A lower bound worked in full for the bromomethyl anion (H₂CBr⁻) with C–H at 2.2 Å, (4e, 4o)

The model geometry is Cs, with these bond lengths in Å: C–Br 2.11; each C–H 1.12. Angles: H1–C–H2 100°, H1–C–Br 96°. From there C–H1 and C–H2 are set to 2.2 Å, the pieces moving rigidly. H is the Coulomb Hamiltonian of 4 electrons in the 4 natural orbitals of a ¹A′ CASSCF/cc-pVDZ solution, with 20 inner orbitals (15 a′, 5 a″) kept full.

Orbitals (Cs labels; main atomic weights):
1 (a″): σ(C–H); H 1s 58%, C 2p 40%
2 (a′): σ(C–H); H 1s 56%, C 2p 42%
3 (a′): σ*(C–H); C 2p 56%, H 1s 41%
4 (a″): σ*(C–H); C 2p 57%, H 1s 41%

With E_pq = Σ_σ a†_pσ a_qσ, and leaving out the constant energy of the nuclei and inner orbitals, H = Σ h_pq E_pq + ½ Σ (pq|rs)(E_pq E_rs − δ_qr E_ps). The integrals below, rounded to whole millihartrees (mEh), define this finite model, whose lower bounds say nothing about the continuum. Those not related to them by permutation symmetry are zero.
h₁₁ = −1033, h₂₂ = −1015, h₃₃ = −934, h₄₄ = −918, h₁₄ = −72, h₂₃ = 68
(11|11) = 337, (22|22) = 332, (33|33) = 391, (44|44) = 389, (11|22) = 323, (11|33) = 339, (11|44) = 350, (22|33) = 350, (22|44) = 337, (33|44) = 368
(12|12) = 85, (13|13) = 61, (14|14) = 116, (23|23) = 113, (24|24) = 62, (34|34) = 68
(11|14) = 15, (11|23) = −4, (12|13) = 59, (12|24) = −60, (12|34) = −72, (13|24) = −60, (13|34) = −48, (14|22) = 11, (14|23) = −101, (14|33) = 38, (14|44) = 55, (22|23) = −22, (23|33) = −53, (23|44) = −38, (24|34) = 49

Enclose its lowest singlet energy E by a trial state and a certificate short enough to check.

Energy bounds are rounded outwards (lower ones down, upper ones up), and floors on eigenvalues and the certificate's constant are rounded down. Gaps come from the printed energies.

The determinant Φ with occupations |2200⟩ has E₀ = 2h₁₁ + 2h₂₂ + (11|11) + (22|22) + 4(11|22) − 2(12|12) = −2305. These orthogonal functions have its spin:
E₃₂²Φ/2, with coupling to Φ (23|23) = 113, lies −2h₂₂ + 2h₃₃ − (22|22) + (33|33) − 4(11|22) + 4(11|33) + 2(12|12) − 2(13|13) = 333 above it
E₄₁²Φ/2, with coupling to Φ (14|14) = 116, lies −2h₁₁ + 2h₄₄ − (11|11) + (44|44) − 4(11|22) + 4(22|44) + 2(12|12) − 2(24|24) = 384 above it
E₃₁E₄₂Φ, with squared norm 4 and coupling to Φ 4(13|24) − 2(14|23) = −38
E₃₁²E₄₂²Φ/4, with coupling to Φ 0
On Φ and these, H − E₀ has the lower triangle [0; 113, 333; 116, 0, 384; −38, 346, 346, 1616; 0, 116, 113, −38, 717]. The coefficients 1, −0.42, −0.38, 0.16, 0.12 give E ≤ −2305 − 141.3884/1.4376 ≤ −2403.35. Full CI, which is numerically exact, gives E ≤ −2446.747, so the correlation energy E₀ − E is 141.747 mEh.

On 4 electrons, H is a sum over pairs of K = (h + h′)/3 + v, where h and h′ act on the pair's two electrons and v is their repulsion. A singlet has on average 3 singlet and 3 triplet pairs. Each costs at least K's lowest eigenvalue for its spin (the D condition). The normalized pair 11 has 2×(−1033)/3 + 337 = −351.7, and 12 has (−1033 − 1015)/3 + 323 ± 85. Here are K's blocks, as rounded lower triangles, each with a floor on its eigenvalues that was proved by exact elimination.
Singlet 11, 14, 22, 23, 33, 44: [−351.7; −12.7, −184.3; 85.0, −84.9, −344.7; 83.4, −132.0, 0.9, −186.7; 61.0, −67.9, 113.0, −42.9, −231.7; 116.0, 43.8, 62.0, 69.3, 68.0, −223.0] ≥ −472.1
Singlet 12, 13, 24, 34: [−274.7; 77.7, −255.7; −73.0, −173.0, −245.3; −161.0, −34.0, 33.7, −181.3] ≥ −424.3
Triplet 12, 13, 24, 34: [−444.7; −40.3, −377.7; −47.0, 29.0, −369.3; 41.0, −62.0, −64.3, −317.3] ≥ −474.3
Triplet 14, 23: [−416.3; −12.0, −412.7] ≥ −426.7
So E ≥ −3×472.1 − 3×474.3 = −2839.2, a gap of 277% of the correlation energy.

Holes give the Q condition. The full shell has the Fock elements F₁₁ = −1033 + 337 + 2×323 − 85 + 2×339 − 61 + 2×350 − 116 = 1066, F₂₂ = −1015 + 332 + 2×323 − 85 + 2×350 − 113 + 2×337 − 62 = 1077, F₃₃ = −934 + 391 + 2×339 − 61 + 2×350 − 113 + 2×368 − 68 = 1329, F₄₄ = −918 + 389 + 2×350 − 116 + 2×337 − 62 + 2×368 − 68 = 1335, F₁₄ = 204 and F₂₃ = −199, and the energy tr(h + F) = 907. Its 4 holes have −F for h and the same repulsion, and form 3 singlet and 3 triplet pairs.
Singlet 11, 14, 22, 23, 33, 44: [−373.7; −75.0, −334.3; 85.0, −84.9, −386.0; 83.4, −132.0, 62.7, −339.0; 61.0, −67.9, 113.0, 18.9, −495.0; 116.0, −18.4, 62.0, 69.3, 68.0, −501.0] ≥ −601.7
Singlet 12, 13, 24, 34: [−306.3; 121.3, −398.3; −117.0, −173.0, −405.0; −161.0, −78.0, 77.3, −452.0] ≥ −574.8
Triplet 12, 13, 24, 34: [−476.3; 3.3, −520.3; −3.0, 29.0, −529.0; 41.0, −18.0, −20.7, −588.0] ≥ −607.6
Triplet 14, 23: [−566.3; −12.0, −565.0] ≥ −577.7
So E ≥ 907 − 3×601.7 − 3×607.6 = −2720.9, a gap of 193%.

Subtracting squares first does better. Let γ_pq = ⟨E_pq⟩ and Γ_pq,rs = Σ_στ ⟨a†_pσ a†_qτ a_sτ a_rσ⟩ = Γ_qp,sr = Γ_rs,pq in a real state, so that ⟨H⟩ = Σ h_pq γ_pq + ½ Σ (pr|qs) Γ_pq,rs. ‖B‖² is ⟨B†B⟩ summed over any spin components, and P†_pq = a†_p↑a†_q↓ + a†_q↑a†_p↓ (one term if p = q).
s₁ = ‖P†₁₂ − 0.79P†₂₄ + 0.77P†₁₃ − 0.47P†₃₄‖² = 4.8758 − 1.5929γ₁₁ − 1.6241γ₂₂ − 0.8138γ₃₃ − 0.845γ₄₄ + 2.3038γ₁₄ − 2.2826γ₂₃ + Γ₁₂,₁₂ + Γ₁₂,₂₁ + 0.5929Γ₁₃,₁₃ + 0.5929Γ₁₃,₃₁ + 0.6241Γ₂₄,₂₄ + 0.6241Γ₂₄,₄₂ + 0.2209Γ₃₄,₃₄ + 0.2209Γ₃₄,₄₃ + 1.54Γ₁₂,₁₃ − 1.58Γ₁₂,₂₄ + 1.54Γ₁₂,₃₁ − 0.94Γ₁₂,₃₄ − 1.58Γ₁₂,₄₂ − 0.94Γ₁₂,₄₃ − 1.2166Γ₁₃,₂₄ − 0.7238Γ₁₃,₃₄ − 1.2166Γ₁₃,₄₂ − 0.7238Γ₁₃,₄₃ + 0.7426Γ₂₄,₃₄ + 0.7426Γ₂₄,₄₃
s₂ = ‖P†₂₂ + 0.84P†₁₁ + 0.46P†₄₄ + 0.38P†₃₃‖² = 2.0616 − 0.7056γ₁₁ − γ₂₂ − 0.1444γ₃₃ − 0.2116γ₄₄ + 0.3528Γ₁₁,₁₁ + 0.5Γ₂₂,₂₂ + 0.0722Γ₃₃,₃₃ + 0.1058Γ₄₄,₄₄ + 0.84Γ₁₁,₂₂ + 0.3192Γ₁₁,₃₃ + 0.3864Γ₁₁,₄₄ + 0.38Γ₂₂,₃₃ + 0.46Γ₂₂,₄₄ + 0.1748Γ₃₃,₄₄
s₃ = ‖E₁₄ − 0.92E₂₃ − 0.56E₃₂ + 0.53E₄₁‖² = 0.2809γ₁₁ + 0.3136γ₂₂ + 0.8464γ₃₃ + γ₄₄ + 1.2809Γ₁₄,₄₁ + 1.16Γ₂₃,₃₂ + 1.06Γ₁₁,₄₄ − 2.0952Γ₁₂,₄₃ − 2.4336Γ₁₃,₄₂ + 1.0304Γ₂₂,₃₃
s₄ = ‖P†₂₃ − 0.87P†₁₄ + 0.69P†₁₁ + 0.52P†₂₂‖² = 4.2603 − 1.233γ₁₁ − 1.2704γ₂₂ − γ₃₃ − 0.7569γ₄₄ + 1.2006γ₁₄ − 1.04γ₂₃ + 0.23805Γ₁₁,₁₁ + 0.7569Γ₁₄,₁₄ + 0.7569Γ₁₄,₄₁ + 0.1352Γ₂₂,₂₂ + Γ₂₃,₂₃ + Γ₂₃,₃₂ − 1.2006Γ₁₁,₁₄ + 0.3588Γ₁₁,₂₂ + 1.38Γ₁₁,₂₃ − 0.9048Γ₁₄,₂₂ − 1.74Γ₁₄,₂₃ − 1.74Γ₁₄,₃₂ + 1.04Γ₂₂,₂₃
s₅ = ‖E₂₄ − 0.78E₁₂ + 0.69E₃₄ + 0.54E₄₃‖² = 0.6084γ₂₂ + 0.2916γ₃₃ + 1.4761γ₄₄ + 0.6084Γ₁₂,₂₁ + Γ₂₄,₄₂ + 0.7677Γ₃₄,₄₃ − 0.8424Γ₁₃,₂₄ − 1.56Γ₁₄,₂₂ − 1.0764Γ₁₄,₂₃ + 1.08Γ₂₃,₄₄ + 1.38Γ₂₄,₄₃ + 0.7452Γ₃₃,₄₄
s₆ = ‖E₁₃ − 0.59E₄₃ + 0.2E₃₁ − 0.19E₄₂‖² = 0.04γ₁₁ + 0.0361γ₂₂ + 1.3481γ₃₃ + 0.2242γ₂₃ + 1.04Γ₁₃,₃₁ + 0.0361Γ₂₄,₄₂ + 0.3481Γ₃₄,₄₃ + 0.4Γ₁₁,₃₃ − 0.38Γ₁₂,₃₄ − 1.18Γ₁₃,₃₄ − 0.076Γ₁₄,₃₂ − 0.236Γ₁₄,₃₃ + 0.2242Γ₂₄,₄₃
s₇ = ‖P†₁₁ − 0.87P†₁₄ + 0.86P†₂₃ + 0.25P†₄₄‖² = 4.0555 − 1.7569γ₁₁ − 0.7396γ₂₂ − 0.7396γ₃₃ − 0.8194γ₄₄ + 2.175γ₁₄ + 0.5Γ₁₁,₁₁ + 0.7569Γ₁₄,₁₄ + 0.7569Γ₁₄,₄₁ + 0.7396Γ₂₃,₂₃ + 0.7396Γ₂₃,₃₂ + 0.03125Γ₄₄,₄₄ − 1.74Γ₁₁,₁₄ + 1.72Γ₁₁,₂₃ + 0.25Γ₁₁,₄₄ − 1.4964Γ₁₄,₂₃ − 1.4964Γ₁₄,₃₂ − 0.435Γ₁₄,₄₄ + 0.43Γ₂₃,₄₄
s₈ = ‖P†₂₂ + 0.74P†₂₃ − 0.58P†₁₄ + 0.33P†₃₃‖² = 2.8769 − 0.3364γ₁₁ − 1.5476γ₂₂ − 0.6565γ₃₃ − 0.3364γ₄₄ − 1.9684γ₂₃ + 0.3364Γ₁₄,₁₄ + 0.3364Γ₁₄,₄₁ + 0.5Γ₂₂,₂₂ + 0.5476Γ₂₃,₂₃ + 0.5476Γ₂₃,₃₂ + 0.05445Γ₃₃,₃₃ − 1.16Γ₁₄,₂₂ − 0.8584Γ₁₄,₂₃ − 0.8584Γ₁₄,₃₂ − 0.3828Γ₁₄,₃₃ + 1.48Γ₂₂,₂₃ + 0.33Γ₂₂,₃₃ + 0.4884Γ₂₃,₃₃
s₉ = ‖P†₁₃ − 0.78P†₁₂ + 0.32P†₃₄ − 0.2P†₂₄‖² = 3.5016 − 1.6084γ₁₁ − 0.6484γ₂₂ − 1.1024γ₃₃ − 0.1424γ₄₄ − 0.952γ₁₄ + 1.688γ₂₃ + 0.6084Γ₁₂,₁₂ + 0.6084Γ₁₂,₂₁ + Γ₁₃,₁₃ + Γ₁₃,₃₁ + 0.04Γ₂₄,₂₄ + 0.04Γ₂₄,₄₂ + 0.1024Γ₃₄,₃₄ + 0.1024Γ₃₄,₄₃ − 1.56Γ₁₂,₁₃ + 0.312Γ₁₂,₂₄ − 1.56Γ₁₂,₃₁ − 0.4992Γ₁₂,₃₄ + 0.312Γ₁₂,₄₂ − 0.4992Γ₁₂,₄₃ − 0.4Γ₁₃,₂₄ + 0.64Γ₁₃,₃₄ − 0.4Γ₁₃,₄₂ + 0.64Γ₁₃,₄₃ − 0.128Γ₂₄,₃₄ − 0.128Γ₂₄,₄₃

In ⟨H⟩ − 77.6s₁ − 69.7s₂ − 44.6s₃ − 30s₄ − 25s₅ − 29s₆ − 32s₇ − 24s₈ − 3.4s₉, these coefficients change:
constant: −4.8758×77.6 − 2.0616×69.7 − 4.2603×30 − 4.0555×32 − 2.8769×24 − 3.5016×3.4 ≥ −860.6
γ₁₁: −1033 + 1.5929×77.6 + 0.7056×69.7 − 0.2809×44.6 + 1.233×30 − 0.04×29 + 1.7569×32 + 0.3364×24 + 1.6084×3.4 ≈ −767.15
γ₂₂: −1015 + 1.6241×77.6 + 69.7 − 0.3136×44.6 + 1.2704×30 − 0.6084×25 − 0.0361×29 + 0.7396×32 + 1.5476×24 + 0.6484×3.4 ≈ −748.39
γ₃₃: −934 + 0.8138×77.6 + 0.1444×69.7 − 0.8464×44.6 + 30 − 0.2916×25 − 1.3481×29 + 0.7396×32 + 0.6565×24 + 1.1024×3.4 ≈ −871.75
γ₄₄: −918 + 0.845×77.6 + 0.2116×69.7 − 44.6 + 0.7569×30 − 1.4761×25 + 0.8194×32 + 0.3364×24 + 0.1424×3.4 ≈ −861.7
γ₁₄: −144 − 2.3038×77.6 − 1.2006×30 − 2.175×32 + 0.952×3.4 ≈ −425.16
γ₂₃: 136 + 2.2826×77.6 + 1.04×30 − 0.2242×29 + 1.9684×24 − 1.688×3.4 ≈ 379.33
Γ₁₁,₁₁: 168.5 − 0.3528×69.7 − 0.23805×30 − 0.5×32 ≈ 120.77
Γ₁₂,₁₂: 323 − 77.6 − 0.6084×3.4 ≈ 243.33
Γ₁₂,₂₁: 85 − 77.6 − 0.6084×25 − 0.6084×3.4 ≈ −9.88
Γ₁₃,₁₃: 339 − 0.5929×77.6 − 3.4 ≈ 289.59
Γ₁₃,₃₁: 61 − 0.5929×77.6 − 1.04×29 − 3.4 ≈ −18.57
Γ₁₄,₁₄: 350 − 0.7569×30 − 0.7569×32 − 0.3364×24 ≈ 295
Γ₁₄,₄₁: 116 − 1.2809×44.6 − 0.7569×30 − 0.7569×32 − 0.3364×24 ≈ 3.87
Γ₂₂,₂₂: 166 − 0.5×69.7 − 0.1352×30 − 0.5×24 ≈ 115.09
Γ₂₃,₂₃: 350 − 30 − 0.7396×32 − 0.5476×24 ≈ 283.19
Γ₂₃,₃₂: 113 − 1.16×44.6 − 30 − 0.7396×32 − 0.5476×24 ≈ −5.55
Γ₂₄,₂₄: 337 − 0.6241×77.6 − 0.04×3.4 ≈ 288.43
Γ₂₄,₄₂: 62 − 0.6241×77.6 − 25 − 0.0361×29 − 0.04×3.4 ≈ −12.61
Γ₃₃,₃₃: 195.5 − 0.0722×69.7 − 0.05445×24 ≈ 189.16
Γ₃₄,₃₄: 368 − 0.2209×77.6 − 0.1024×3.4 = 350.51
Γ₃₄,₄₃: 68 − 0.2209×77.6 − 0.7677×25 − 0.3481×29 − 0.1024×3.4 ≈ 21.22
Γ₄₄,₄₄: 194.5 − 0.1058×69.7 − 0.03125×32 ≈ 186.13
Γ₁₁,₁₄: 30 + 1.2006×30 + 1.74×32 ≈ 121.7
Γ₁₁,₂₂: 85 − 0.84×69.7 − 0.3588×30 ≈ 15.69
Γ₁₁,₂₃: 118 − 1.38×30 − 1.72×32 = 21.56
Γ₁₁,₃₃: 61 − 0.3192×69.7 − 0.4×29 ≈ 27.15
Γ₁₁,₄₄: 116 − 0.3864×69.7 − 1.06×44.6 − 0.25×32 ≈ 33.79
Γ₁₂,₁₃: −8 − 1.54×77.6 + 1.56×3.4 = −122.2
Γ₁₂,₂₄: −120 + 1.58×77.6 − 0.312×3.4 ≈ 1.55
Γ₁₂,₃₁: 118 − 1.54×77.6 + 1.56×3.4 = 3.8
Γ₁₂,₃₄: −120 + 0.94×77.6 + 0.38×29 + 0.4992×3.4 ≈ −34.34
Γ₁₂,₄₂: 22 + 1.58×77.6 − 0.312×3.4 ≈ 143.55
Γ₁₂,₄₃: −202 + 0.94×77.6 + 2.0952×44.6 + 0.4992×3.4 ≈ −33.91
Γ₁₃,₂₄: −144 + 1.2166×77.6 + 0.8424×25 + 0.4×3.4 ≈ −27.17
Γ₁₃,₃₄: −96 + 0.7238×77.6 + 1.18×29 − 0.64×3.4 ≈ −7.79
Γ₁₃,₄₂: −202 + 1.2166×77.6 + 2.4336×44.6 + 0.4×3.4 ≈ 2.31
Γ₁₃,₄₃: 76 + 0.7238×77.6 − 0.64×3.4 ≈ 129.99
Γ₁₄,₂₂: −120 + 0.9048×30 + 1.56×25 + 1.16×24 ≈ −26.02
Γ₁₄,₂₃: −144 + 1.74×30 + 1.0764×25 + 1.4964×32 + 0.8584×24 ≈ 3.6
Γ₁₄,₃₂: −120 + 1.74×30 + 0.076×29 + 1.4964×32 + 0.8584×24 ≈ 2.89
Γ₁₄,₃₃: −96 + 0.236×29 + 0.3828×24 ≈ −79.97
Γ₁₄,₄₄: 110 + 0.435×32 = 123.92
Γ₂₂,₂₃: −44 − 1.04×30 − 1.48×24 = −110.72
Γ₂₂,₃₃: 113 − 0.38×69.7 − 1.0304×44.6 − 0.33×24 ≈ 32.64
Γ₂₂,₄₄: 62 − 0.46×69.7 ≈ 29.94
Γ₂₃,₃₃: −106 − 0.4884×24 ≈ −117.72
Γ₂₃,₄₄: 98 − 1.08×25 − 0.43×32 = 57.24
Γ₂₄,₃₄: −76 − 0.7426×77.6 + 0.128×3.4 ≈ −133.19
Γ₂₄,₄₃: 98 − 0.7426×77.6 − 1.38×25 − 0.2242×29 + 0.128×3.4 ≈ −0.19
Γ₃₃,₄₄: 68 − 0.1748×69.7 − 0.7452×25 ≈ 37.19
Sharing each, unrounded, among its equal moments gives new integrals, and a new K.
Singlet 11, 14, 22, 23, 33, 44: [−269.89; −14.16, −244.08; 15.69, −18.40, −268.74; 15.25, 3.24, 11.12, −262.40; 27.15, −56.55, 32.64, 6.17, −202.84; 33.79, −12.59, 29.94, 40.47, 37.19, −202.21] ≥ −286.25
Singlet 12, 13, 24, 34: [−271.72; 4.02, −275.28; 1.69, −12.43, −260.87; −34.13, −9.76, −3.47, −206.08] ≥ −286.26
Triplet 12, 13, 24, 34: [−251.97; 0.22, −238.14; −0.14, −14.74, −235.65; −0.21, 1.97, −3.28, −248.53] ≥ −252.00
Triplet 14, 23: [−251.82; 0.35, −251.31] ≥ −252.00
So E ≥ −860.6 − 3×286.26 − 3×252.00 = −2475.38, a gap of 20%, and with the short trial state −2475.38 ≤ E ≤ −2403.35.

What each square buys, with the weights optimized afresh each time:
square | E ≥ with those up to it | E ≥ with all but it
s₁ | −2649 | −2669
s₂ | −2601.3 | −2541.0
s₃ | −2556.4 | −2590.1
s₄ | −2521.1 | −2493.6
s₅ | −2514.9 | −2515.1
s₆ | −2506.3 | −2507.0
s₇ | −2496.9 | −2501.2
s₈ | −2479.7 | −2496.9
s₉ | −2474.5 | −2479.7

A semidefinite program over all squares of aa, a†a† and a†a (DQG) certifies −2450.80 (a gap of 2.9%, in 0.02 s). Adding T1 and T2′, the sums of two squares of cubic operators whose three-electron terms cancel, gives −2447.215 (a gap of 0.33%, in 0.04 s).